A ladder of bounds on the lowest ¹A′, ³A′ and ³A″ levels of BH₂⁵⁺ (isosceles triangle with apex angle 120°, R = 0.6 bohr)

Two electrons move in the continuum around fixed nuclei: B and H(2) are each a distance R from H(1), at an angle of 120°, where R = 0.6. In atomic units Ĥ = h₁ + h₂ + 1/r₁₂, with h = −∇²/2 − 5/r_B − 1/r_H(1) − 1/r_H(2). Energies omit the nuclear repulsion, 1/0.6 + 5/0.6 + 5/1.0392 ≈ 14.811. The point group is Cs, with B at (0.23, 0, 0), H(1) at (−0.34, −0.20, 0) and H(2) at (−0.79, 0.20, 0). In each of the sectors ¹A′ (totally symmetric), ³A′ and ³A″ (transforming like z), the levels are E₀ ≤ E₁ ≤ …, with each multiplet counted once. Enclose E₀.

Bounds are rounded outwards (lower ones and ρ down, upper ones up). Percentage gaps come from the printed numbers.

The simplest bound unites the centres. With the hydrogen-like g_A = −∇²/2 − 7/r_A, h = (5/7)g_B + (1/7)g_H(1) + (1/7)g_H(2), so dropping the repulsion and filling each g's shells gives at least −49 for singlets (1s²) and −30.625 for triplets (1s 2s). The states of h below −2 are counted by the eigenvalues above 1 of its Birman–Schwinger kernel. Expanding that in 1518 Sturmians, with a bound on the rest, shows that eigenvalue number 15 is at most 0.917, so there are only 14: 10×a′ + 4×a″. Gaussian orbitals |i⟩ approximate those, and 10×a′ + 4×a″ more allow for correlation. Bounds on their residuals prove h ≥ Σ eᵢ|i⟩⟨i| − 2(1 − P), where P projects on all 28. These are the main ones used below, with their radius about the centre of charge, their mean inverse distance from each kind of centre (which shows where they sit) and their e:

orbital | √⟨r²⟩ | ⟨1/r_B⟩ | ⟨1/r_H(1)⟩ | ⟨1/r_H(2)⟩ | e
1a′ | 0.401 | 4.99 | 1.73 | 0.99 | −15.162
2a′ | 0.812 | 1.54 | 2.11 | 1.74 | −6.448
3a′ | 0.940 | 1.40 | 1.25 | 0.97 | −5.136
1a″ | 0.949 | 1.40 | 1.18 | 0.89 | −5.052
4a′ | 1.2 | 1.36 | 0.88 | 0.65 | −4.563
5a′ | 1.5 | 0.91 | 0.95 | 1.17 | −3.053
2a″ | 1.6 | 0.77 | 0.78 | 0.79 | −2.739
3a″ | 1.7 | 0.71 | 0.69 | 0.62 | −2.555
4a″ | 2.2 | 0.67 | 0.60 | 0.51 | −2.397

¹A′ has 20·21/2 (a′⊗a′) + 8·9/2 (a″⊗a″) = 246 configurations. ³A′ has 20·19/2 (a′⊗a′) + 8·7/2 (a″⊗a″) = 218 configurations. ³A″ has 20·8 (a′⊗a″) = 160 configurations. Without repulsion a configuration has its bare energy, the sum of its e. A state with an electron outside P is only known to lie above −15.162 − 2 = −17.162, a ceiling on every bound from these orbitals. Bazley's projection restores part of the repulsion: by Cauchy–Schwarz, 1/r₁₂ is at least the operator that is (Q r₁₂ Q)⁻¹ on a set Q of configurations and 0 elsewhere, so that replacement lowers every level.

Alone in Q, a configuration is lifted by 1/⟨r₁₂⟩, which is less than its true ⟨1/r₁₂⟩, while the others stay at their bare energies. The lowest few are:

sector | configuration | bare | ⟨r₁₂⟩ | bare + 1/⟨r₁₂⟩ | ⟨1/r₁₂⟩
¹A′ | (1a′)² | −15.162 − 15.162 = −30.324 | 0.4377 | −28.04 | 3.12
¹A′ | 1a′ 2a′ | −15.162 − 6.448 = −21.610 | 0.8774 | −20.47 | 1.55
¹A′ | 1a′ 3a′ | −15.162 − 5.136 = −20.298 | 0.8962 | −19.18 | 1.46
¹A′ | 1a′ 4a′ | −15.162 − 4.563 = −19.725 | 1.078 | −18.80 | 1.30
³A′ | 1a′ 2a′ | −15.162 − 6.448 = −21.610 | 0.9465 | −20.55 | 1.24
³A′ | 1a′ 3a′ | −15.162 − 5.136 = −20.298 | 0.9609 | −19.26 | 1.24
³A′ | 1a′ 4a′ | −15.162 − 4.563 = −19.725 | 1.108 | −18.82 | 1.07
³A′ | 1a′ 5a′ | −15.162 − 3.053 = −18.215 | 1.527 | −17.56 | 0.822
³A″ | 1a′ 1a″ | −15.162 − 5.052 = −20.214 | 0.9614 | −19.17 | 1.25
³A″ | 1a′ 2a″ | −15.162 − 2.739 = −17.901 | 1.597 | −17.27 | 0.750
³A″ | 1a′ 3a″ | −15.162 − 2.555 = −17.717 | 1.656 | −17.11 | 0.705
³A″ | 1a′ 4a″ | −15.162 − 2.397 = −17.559 | 2.023 | −17.06 | 0.629

With Q made of all configurations of the lowest orbitals (12 s in all), each sector's first two levels are bounded as follows:

orbitals | size of Q in ¹A′ | E₀ ≥ | E₁ ≥ | size of Q in ³A′ | E₀ ≥ | E₁ ≥ | size of Q in ³A″ | E₀ ≥ | E₁ ≥
1 | 1 | −28.040 | −21.610 | 0 | −21.610 | −20.298 | 0 | −20.214 | −17.901
2 | 3 | −27.997 | −20.436 | 1 | −20.554 | −20.298 | 0 | −20.214 | −17.901
3 | 6 | −27.993 | −20.434 | 3 | −20.554 | −19.725 | 0 | −20.214 | −17.901
4 | 7 | −27.989 | −20.433 | 3 | −20.554 | −19.725 | 3 | −19.172 | −17.901
6 | 16 | −27.935 | −20.394 | 10 | −20.521 | −19.246 | 5 | −19.165 | −17.901
9 | 31 | −27.928 | −20.375 | 22 | −20.509 | −19.239 | 14 | −19.156 | −17.717
14 | 65 | −27.914 | −20.372 | 51 | −20.506 | −19.208 | 40 | −19.126 | −17.265
21 | 141 | −27.833 | −20.297 | 120 | −20.465 | −19.163 | 90 | −19.082 | −17.214
28 | 246 | −27.551 | −20.212 | 218 | −20.424 | −19.122 | 160 | −19.040 | −17.208

For a normalized ψ of K symmetrized correlated Gaussians, λ = ⟨Ĥ⟩ is an upper bound and r = (Ĥ − λ)ψ is the residual. If λ < ρ ≤ E₁, then (Ĥ − E₀)(Ĥ − ρ) ≥ 0, which gives Temple's E₀ ≥ λ − ‖r‖²/(ρ − λ). Even with half its kinetic energy, h is certified to stay above −29. So with T the electrons' kinetic energy and any s > 0, Ĥ + c ≥ (T + s)/2 for c = 58 + s/2. Dividing the product by Ĥ + c discounts the residual's short wavelengths, and gives the weighted bound E₀ ≥ λ − μ(ρ + c)/(ρ − λ) for a certified μ ≥ 2⟨r|(T + s)⁻¹|r⟩. Both norms are rounded up far enough to cover the rounding of λ.

¹A′ has ρ = −20.212, s = 20 and c = 68:

K | λ | ‖r‖² | μ | Temple's bound | weighted bound | seconds
2 | −26.815 | 298 | 1.11 | −72.0 | −34.849 | 0.03
4 | −27.204 | 206 | 0.311 | −56.7 | −29.330 | 0.08
8 | −27.333 | 98.2 | 0.0555 | −41.2 | −27.706 | 0.1
16 | −27.3531 | 55.2 | 0.0113 | −35.09 | −27.4288 | 0.3
32 | −27.35747 | 21.6 | 0.00125 | −30.39 | −27.36583 | 0.7
64 | −27.357941 | 7.04 | 0.000128 | −28.344 | −27.358797 | 2.3
128 | −27.3579868 | 3.41 | 1.28×10⁻⁵ | −27.836 | −27.3580724 | 7.3

In the last row ρ − λ = 7.1459868, so the weighted bound subtracts 1.28×10⁻⁵·47.788/7.1459868 ≤ 0.0000856.

³A′ has ρ = −19.122, s = 20 and c = 68:

K | λ | ‖r‖² | μ | Temple's bound | weighted bound | seconds
4 | −20.100 | 137 | 0.332 | −160.2 | −36.693 | 0.1
8 | −20.304 | 89.5 | 0.151 | −96.1 | −26.549 | 0.3
16 | −20.389 | 52.2 | 0.0416 | −61.6 | −21.994 | 0.4
32 | −20.408 | 26.2 | 0.00857 | −40.8 | −20.734 | 0.7
64 | −20.4120 | 11.5 | 0.000980 | −29.33 | −20.4492 | 2.2
128 | −20.41241 | 4.88 | 0.000107 | −24.20 | −20.41647 | 6.8
256 | −20.412456 | 2.35 | 2.07×10⁻⁵ | −22.24 | −20.413241 | 28

In the last row ρ − λ = 1.290456, so the weighted bound subtracts 2.07×10⁻⁵·48.878/1.290456 ≤ 0.000785.

³A″ has ρ = −17.208, s = 20 and c = 68:

K | λ | ‖r‖² | μ | Temple's bound | weighted bound | seconds
4 | −18.884 | 125 | 0.236 | −93.5 | −26.037 | 0.1
8 | −18.989 | 76.5 | 0.0585 | −62.0 | −20.658 | 0.2
16 | −19.020 | 41.1 | 0.0126 | −41.8 | −19.374 | 0.5
32 | −19.0258 | 18.2 | 0.00181 | −29.1 | −19.0764 | 1.5
64 | −19.02658 | 7.38 | 0.000356 | −23.09 | −19.03653 | 3.3
128 | −19.02671 | 3.17 | 6.88×10⁻⁵ | −20.77 | −19.02864 | 10
256 | −19.026730 | 2.73 | 2.45×10⁻⁵ | −20.53 | −19.027415 | 44

In the last row ρ − λ = 1.818730, so the weighted bound subtracts 2.45×10⁻⁵·50.792/1.818730 ≤ 0.000685.

Here are the lower bounds together. In brackets is each one's gap to the best upper bound, relative to the ionization energy (the ion's ground energy, from a separate trial function, less this level's upper bound: −15.161 + 27.357 = 12.196 for ¹A′, −15.161 + 20.412 = 5.251 for ³A′, −15.161 + 19.026 = 3.865 for ³A″).

method | ¹A′ | ³A′ | ³A″
united centres | −49 (177%) | −30.625 (194%) | −30.625 (300%)
bare | −30.324 (24%) | −21.610 (23%) | −20.214 (31%)
Bazley, one configuration | −28.040 (5.6%) | −20.554 (2.7%) | −19.174 (3.8%)
Bazley, 28 orbitals | −27.551 (1.6%) | −20.424 (0.22%) | −19.040 (0.34%)
Temple | −27.836 (3.9%) | −22.24 (35%) | −20.53 (39%)
weighted | −27.3580724 (0.00070%) | −20.413241 (0.015%) | −19.027415 (0.018%)
E₀ ∈ | [−27.3580724, −27.3579868] | [−20.413241, −20.412456] | [−19.027415, −19.026730]

³A′ − ¹A′ is in [6.9447458, 6.9456164], and the first row whose bound on ³A′ proves that order is "bare". ³A″ − ¹A′ is in [8.3305718, 8.3313424], and the first row whose bound on ³A″ proves that order is "bare". Adding at least 14.811 for the centres puts ¹A′ above −12.548, at least 9.424 above separated ground-state B³⁺ + H⁺ + H⁺ (at most −(5 − 5/16)² ≤ −21.972, by a screened 1s² trial function). Adding at least 14.811 for the centres puts ³A′ above −5.603, at least 7.397 above separated ground-state B⁴⁺ + H + H⁺ (−25/2 − 1/2 = −13). The lowest triplet is ³A′, as the same methods give ³A″ ≥ −19.027415. The last trial functions have these means, which are not bounds (Σ runs over the electrons, and equivalent centres are averaged):

state | kinetic energy | r₁₂ | 1/r₁₂ | Σ1/r_B | Σ1/r_H(1) | Σ1/r_H(2)
¹A′ | 22.044 | 0.482 | 2.812 | 9.349 | 3.477 | 1.991
³A′ | 16.765 | 1.01 | 1.153 | 6.376 | 3.694 | 2.757
³A″ | 15.502 | 1.06 | 1.127 | 6.194 | 2.833 | 1.854